Frustrating spins 1 on a fan of 5 triangles

All 7 sites have spin s = 1. H = Σ J Sᵢ·Sⱼ over 11 bonds:
J = 4 on 1–7, 2–3, 2–7, 4–5, 5–7, 6–7
J = −1 on 3–4
J = x on 1–2, 3–7, 4–7, 5–6
As x rises from 0, bound the first point x* at which the ground state's total spin changes.

Bounds are rounded outwards (lower ones down, upper ones up), and the intercepts and slopes of the states' lines are rounded up.

Write H = A + xB. For x ≤ 0, Lieb–Mattis applies to the sublattices {1,2,5,6} and {3,4,7}, of spins 4×1 = 4 and 3×1 = 3, so S = 1. Let E be the lowest energy with S = 1, and F that of the other 7 sectors. Certified diagonalization (<0.1 s) gives, at x = 0:
S | multiplets | energy ≥ | slope ⟨B⟩ ≤
0 | 36 | −29.654 | 2.684
1 | 91 | −33.365 | 3.417
2 | 105 | −31.156 | 2.964
3 | 84 | −27.528 | 2.374
4 | 49 | −21.569 | 2.030
The 3 sectors left out have energy ≥ −13.951.

Split B into solvable pieces, with S(…) summing spins:
  S₇·S(3,4) ≥ −1×(2 + 1) = −3
  S₁·S₂ ≥ −1×(1 + 1) = −2; likewise S₅·S₆
So B ≥ −3 − 2×2 = −7. By Weyl, F ≥ −31.156 − 7x while E's state at x = 0 gives E ≤ −33.364 + 3.417x, so x* ≥ 2.208/10.417 ≥ 0.211.

E and F are concave, so they lie above their chords and below their states' lines ⟨A⟩ + x⟨B⟩. The spin holds while one of E's lines is under F's chords, and has changed once one of F's lines is under E's chords.
x = 2: E ≥ −28.845 with line −27.569 − 0.637x, and F ≥ −27.618 (S = 2) with line −26.931 − 0.342x.
  −33.364 + 3.417x minus F's chord is −2.208 at 0 and 1.088 at 2, so x* ≥ 2×2.208/3.296 ≥ 1.33.
x = 1: E ≥ −30.24 with line −32.913 + 2.674x, and F ≥ −28.589 (S = 2) with line −30.606 + 2.019x.
  [1, 2] is safe: at worst, where two of E's lines meet at 5.344/3.311, −28.597 < −27.993.

So S = 1 for every x up to 2, and x* is larger, if it exists. Classical spins start to cant near 1.33. Further diagonalization finds a ground state with S = 1 at x = 3, 5 and 10.